Finite-size gap criteria for a 6-state chain with a matrix-product ground state

On an infinite chain with the states |0⟩, |1⟩, |2⟩, |3⟩, |4⟩, |5⟩, Ω has amplitudes ⋯A(s₁)A(s₂)⋯, where
A(0) = [[0,0,0], [0,0,0], [1,0,0]]
A(1) = [[0,1,0], [0,0,1], [0,0,0]]
A(2) = [[0,1,0], [0,0,−1], [0,0,0]]
A(3) = [[1,0,0], [0,−2,0], [0,0,−2]]
A(4) = [[0,0,0], [2,0,0], [0,2,0]]
A(5) = [[0,0,1], [0,0,0], [0,0,0]]
In H = Σhᵢ, each h projects 2 adjacent sites on the kernel of their density matrix in Ω. Bound the bulk gap Δ.

All bounds are rounded outwards (lower ones down, upper ones up). The percentage width comes from the printed bounds, as does the percentage after “at least”, which is rounded down.

The entries of A(s₁)A(s₂) give the 2-site states that occur in Ω:
(1,1): 2|14⟩ + 2|24⟩ + |33⟩ + |50⟩
(1,2): −2|13⟩ − 2|23⟩ + |31⟩ + |32⟩ + 2|54⟩
(1,3): |11⟩ − |12⟩ + |21⟩ − |22⟩ + |35⟩ − 2|53⟩
(2,1): |10⟩ − |20⟩ − 4|34⟩ + 2|43⟩
(2,2): 2|14⟩ − 2|24⟩ + 4|33⟩ + 2|41⟩ + 2|42⟩
(2,3): −2|13⟩ + 2|23⟩ − 2|31⟩ + 2|32⟩ + 2|45⟩
(3,1): |03⟩ − 2|30⟩ + 4|44⟩
(3,2): |01⟩ + |02⟩ − 4|34⟩ − 4|43⟩
(3,3): |05⟩ + 4|33⟩ + 2|41⟩ − 2|42⟩
They span 9 of 36 dimensions. Products of length 2 span all 3×3 matrices and 3 sites have exactly 9 zero-energy states. So on any longer stretch those differ only by their end indices, and Ω is the infinite chain's only one. The range of h is the orthogonal complement, spanned by these orthogonal vectors (squared norms in brackets):
φ₁ = |00⟩ (1); φ₂ = |04⟩ (1); φ₃ = |15⟩ (1); φ₄ = |25⟩ (1); φ₅ = |40⟩ (1); φ₆ = |51⟩ (1); φ₇ = |52⟩ (1); φ₈ = |55⟩ (1)
φ₉ = |01⟩ − |02⟩ (2); φ₁₀ = |10⟩ + |20⟩ (2); φ₁₁ = 2|01⟩ + 2|02⟩ − |10⟩ + |20⟩ + |43⟩ (11); φ₁₂ = 14|01⟩ + 14|02⟩ + 26|10⟩ − 26|20⟩ + 11|34⟩ − 4|43⟩ (1881)
φ₁₃ = 2|03⟩ + |30⟩ (5); φ₁₄ = 4|03⟩ − 8|30⟩ − 5|44⟩ (105)
φ₁₅ = |14⟩ − |24⟩ − |41⟩ − |42⟩ (4); φ₁₆ = 2|05⟩ + |14⟩ − |33⟩ + |41⟩ − |50⟩ (8); φ₁₇ = 2|05⟩ − |14⟩ + 2|24⟩ + 3|33⟩ − 5|41⟩ + 2|42⟩ − 5|50⟩ (72); φ₁₈ = 22|05⟩ − 8|14⟩ − 5|24⟩ + 3|33⟩ − 10|41⟩ + 7|42⟩ + 23|50⟩ (1260)
φ₁₉ = |11⟩ + |12⟩ (2); φ₂₀ = |21⟩ + |22⟩ (2); φ₂₁ = |11⟩ − |12⟩ + |53⟩ (3); φ₂₂ = |21⟩ − |22⟩ − 2|35⟩ (6); φ₂₃ = |11⟩ − |12⟩ − 2|21⟩ + 2|22⟩ − 2|35⟩ − 2|53⟩ (18)
φ₂₄ = |13⟩ + |45⟩ + |54⟩ (3); φ₂₅ = |23⟩ − |45⟩ + |54⟩ (3); φ₂₆ = |13⟩ + |23⟩ + 3|31⟩ + 3|32⟩ − |54⟩ (21); φ₂₇ = 2|13⟩ − 2|23⟩ − 3|31⟩ + 3|32⟩ − 2|45⟩ (30)

H² is H plus anticommutators, and only those of overlapping terms can be negative. Projectors obey {h₁,h₂} ≥ −c(h₁ + h₂), where c² is the largest eigenvalue x < 1 of h₁h₂. Its distinct blocks with such an x above 0, with the inner products of the unnormalized vectors:
On the 13 states connected to |001⟩ h₁ and h₂ have ranks 10 and 10; x = 0.787
φ₁|3⟩, φ₂|4⟩, φ₁₃|0⟩, φ₁₄|0⟩ against |3⟩φ₁, |4⟩φ₅, |0⟩φ₁₃, |0⟩φ₁₄: [[0,0,2,4], [0,0,0,−5], [1,0,2,−16], [−8,−5,4,−32]]; (441x − 4)(x − 1)³ = 0; x = 4/441
On the 21 states connected to |005⟩ h₁ and h₂ have ranks 15 and 15; x = 0.860
On the 34 states connected to |011⟩ h₁ and h₂ have ranks 23 and 23; x = 0.810
On the 27 states connected to |013⟩ h₁ and h₂ have ranks 18 and 18; x = 0.827
On the 36 states connected to |015⟩ h₁ and h₂ have ranks 25 and 25; x = 0.813
On the 30 states connected to |055⟩ h₁ and h₂ have ranks 22 and 22; x = 0.258
On the 23 states connected to |111⟩ h₁ and h₂ have ranks 19 and 19; (45x − 2)²(63x − 4)(63x − 16)(x − 1)¹⁵ = 0; x = 16/63
On the 11 states connected to |115⟩ h₁ and h₂ have ranks 10 and 10; (81x − 4)(x − 1)⁹ = 0; x = 4/81
So c ≤ 0.928: H² ≥ (1 − 2c)H has coefficient −0.856 and fails.

Finite-size criteria. Let εₘ be the least nonzero level of m consecutive terms. Here ε₃ ≥ 0.0747, so for weights wⱼ the translates of (Σwⱼhⱼ)² sum to at least ε₃(Σwⱼ)²H/3, by Cauchy–Schwarz. That sum counts the products of terms n apart with weight qₙ = Σwⱼwⱼ₊ₙ. Compared with q₁H², it lacks only products of commuting terms, which are ≥ 0, and h² = h bounds its excess.
Knabe's flat weights: w = (1, 1, 1), q = (3, 2, 1), so 2H² + H ≥ (3²/3)·0.0747H, which is empty unless ε₃ > 1/3.
Gosset and Mozgunov's j(m + 1 − j): w = (3, 4, 3), q = (34, 24, 9), so 24H² + 10H ≥ (10²/3)·0.0747H, which is empty unless ε₃ > 3/10.

The transfer map E(X) = ΣA(s)XA(s)ᵀ is [[1,2,1], [4,4,2], [1,4,4]] on X₁₁,X₂₂,X₃₃, [[−2,0], [4,4]] on X₁₂,X₂₃ (likewise transposed) and −2 on X₁₃ (likewise transposed). From (x + 2)⁴(x − 4)²(x − 8)(x² − x − 1) = 0 its top eigenvalue is λ = 8, with left eigenvector L = diag(2, 3, 2) and right R = diag(4, 9, 10). The next in modulus is 4, so the correlation length is 1.44.

Upper bound. Superpose, with phases zˣ = e^(ikx), the states in which site x has B in place of A, where B(0) = e₂₁, B(1) = e₁₃, B(2) = 0, B(3) = −e₁₂ − 3e₂₃, B(4) = 3e₂₂ + e₃₃, B(5) = 0 in matrix units eᵢⱼ. A term of H feels only the copies with B under it, and each φ with N ≠ 0 contributes:
φ | N = ⟨φ|BA + zAB⟩ | tr(N†LNR)/‖φ‖²
φ₅ | (1+2z)e₃₁ | 40 + 32 cos k
φ₉ | ze₃₃ | 10
φ₁₀ | (1+2z)e₁₁ | 20 + 16 cos k
φ₁₁ | −e₁₁ + (−2−2z)e₂₂ + (−2−4z)e₃₃ | 624/11 + (536/11) cos k
φ₁₂ | 4e₁₁ + (−14−58z)e₂₂ + (8+16z)e₃₃ | 34216/627 + 26.03 cos k
φ₁₃ | (−1−2z)e₂₁ − 2ze₃₂ | 132/5 + (48/5) cos k
φ₁₄ | (−2+16z)e₂₁ + (−10−34z)e₃₂ | 8576/35 + (3824/35) cos k
φ₁₅ | 2e₁₂ | 18
φ₁₆ | 4ze₁₂ + (−1−3z)e₂₃ | 147/2 + (45/2) cos k
φ₁₇ | 4e₁₂ + (−1+5z)e₂₃ | 89/6 − (25/6) cos k
φ₁₈ | (−10−42z)e₁₂ + (−11−5z)e₂₃ | 3161/105 + (307/21) cos k
φ₂₄ | (−2−2z)e₁₃ | 160/3 + (160/3) cos k
φ₂₅ | −2ze₁₃ | 80/3
φ₂₆ | (−2−4z)e₁₃ | 400/21 + (320/21) cos k
φ₂₇ | (2−3z)e₁₃ | 26/3 − 8 cos k
The sum 696.9 + 335.1 cos k, over λ²tr(LR) = 3520, is the energy per site: 0.2932 at k = 0. Copies 0,1,2,3 sites apart overlap by 53/40, 41/44, 41/88, 41/176, and the Fourier sum of all overlaps is the squared norm per site, 2223/440. So Δ ≤ 0.0581. The single mode Σₓe^(ikx)(Oₓ − ⟨O⟩)Ω with O = |3⟩⟨1| and k = 0 gives 0.224. Optimizing B on 1, 2 sites (45, 270 parameters, 0.2 s) gives Δ ≤ 0.0543, 0.0475 at k = 0.

The lower bounds from each length follow, but no length makes a finite-size criterion positive. A semidefinite program also finds a γ for which H² − γH splits into positive m-term pieces and positive distant products, so Δ ≥ γ.
m | largest matrix | εₘ ≥ | unknowns in the program | γ | seconds
2 | 36 | 0.0725 | 56 | fails (≈ −0.25) | 0.1
3 | 184 | 0.0747 | 2525 | 0.0273 | 9

So 0.0273 ≤ Δ ≤ 0.0475, a width of 43% of the upper bound. The level ε₃ exceeds Δ by at least 57%.